Relaxation rate of a birth–death process with cooperatively repressed production

A count n = 0, 1, 2, … rises by one at rate b(n) = 4n + 100/(n² + 25) (division + cooperatively repressed production) and falls by one at rate d(n) = 0.05n(n − 1)(n − 2) + 12 min(n, 4) (three-body loss + service). Bound the generator's gap Δ, with no cut-off on n.

Bounds are rounded outwards (lower ones down, upper ones up), and the constant B in Hardy's inequality is rounded up. Percentages come from the printed bounds.

For any observable f, the differences f(n+1) − f(n) decay under a tridiagonal matrix whose row n is −d(n), a(n) = b(n) + d(n+1), −b(n+1). Constants drop out, so its lowest level is Δ. A positive trial vector with successive ratios v(n) gives Chen's Barta-type bound Δ ≥ inf κ(n), κ = a(n) − d(n)/v(n−1) − b(n+1)v(n).
With v = 1, κ = (3n⁶ + 3n⁵ + 67n⁴ − 163n³ − 2280n² − 1950n − 50000)/[20(n² + 25)(n² + 2n + 26)] for n ≥ 4, and runs 106/13, 8.40, 8.81, 9.40, −1.76, −39/61, 0.788, …. Its least value is at n = 4, and gives no bound.
With v = 3/2, κ = (n⁷ + 8n⁶ − 64n⁵ + 702n⁴ − 4327n³ + 25150n² − 40550n + 321000)/[60(n² + 25)(n² + 2n + 26)] for n ≥ 4, and runs 55/13, 6.67, 9.34, 12.3, 3.64, 216/61, 4.11, 5.47, …. Its least value is at n = 5, so Δ ≥ 216/61.

From π(n+1)/π(n) = b(n)/d(n+1), the equilibrium π runs 0.670, 0.223, 0.073, 0.023, 0.0070, 0.0025, …, with median 0. Hardy's inequality gives Δ ≥ 1/(4B), where B is the largest product of a tail's probability and the resistance Σ1/(πb) between it and the median. From the unrounded π, the largest is 0.330 × 0.373 for n ≥ 1. So Δ ≥ 1/(4 × 0.124) ≥ 2.01.

To force κ ≥ x, take p(n) = b(n+1)v(n) from the pivots p(n) = a(n) − x − b(n)d(n)/p(n−1). Long values of b, d and a are shown to five digits, but used unrounded:
n | b | d | a | p at x = 7.5, rounded down | at 7.6, up
0 | 4 | 0 | 16 | 8.5 | 8.4
1 | 102/13 | 12 | 414/13 | 13.26 | 13.04
2 | 332/29 | 24 | 47.748 | 19.52 | 19.08
3 | 254/17 | 36.3 | 5452/85 | 28.85 | 28.12
4 | 756/41 | 49.2 | 2847/41 | 30.49 | 29.58
5 | 22 | 51 | 76 | 31.7 | 30.47
6 | 1564/61 | 54 | 84.139 | 32.96 | 31.11
7 | 1086/37 | 58.5 | 94.151 | 34.55 | 31.36
8 | 2948/89 | 64.8 | 106.32 | 36.69 | 30.28
9 | 1958/53 | 73.2 | 6410/53 | 39.73 | 24.04
10 | 40.8 | 84 | 138.3 | 44.53 | −11.86
11 | 3262/73 | 97.5 | 11584/73 | 53.34 | –
12 | 8212/169 | 114 | 182.39 | – | –
As p(11) ≥ b(12), continue with v = 1. Then κ(12 + j) − 7.5 ≥ (3j⁶ + 219j⁵ + 6577j⁴ + 103553j³ + 886650j² + 3768534j + 5492476)/[20(j² + 26j + 194)(j² + 24j + 169)] ≥ 0, so Δ ≥ 7.5. The pivot −11.86 shows that a finite block has a level at or below 7.6, so Δ ≤ 7.6.

The same two tests, with x optimized:
pivots kept | tail v | Δ ≥ | Δ ≤ | width over the best upper bound | seconds
3 | 13/9 | 3.59 | 9.70 | 81% | 0.2
5 | 7/5 | 3.67 | 8.57 | 65% | 0.1
8 | 8/7 | 7.36 | 7.90 | 7.2% | 0.2
10 | 1 | 7.494 | 7.66 | 2.2% | 0.2
13 | 1 | 7.5177 | 7.533 | 0.20% | 0.2
15 | 1 | 7.52056 | 7.5221 | 0.020% | 0.2
18 | 1 | 7.52085 | 7.52088 | <0.001% | 0.2

So 7.52085 ≤ Δ ≤ 7.52088, a width of under 0.001% of the upper bound. Hardy reaches 27% of that bound, and v = 3/2 reaches 47%. The test function n has ⟨b⟩/Var n ≈ 5.85/0.743, about 1.05 times that bound (uncertified).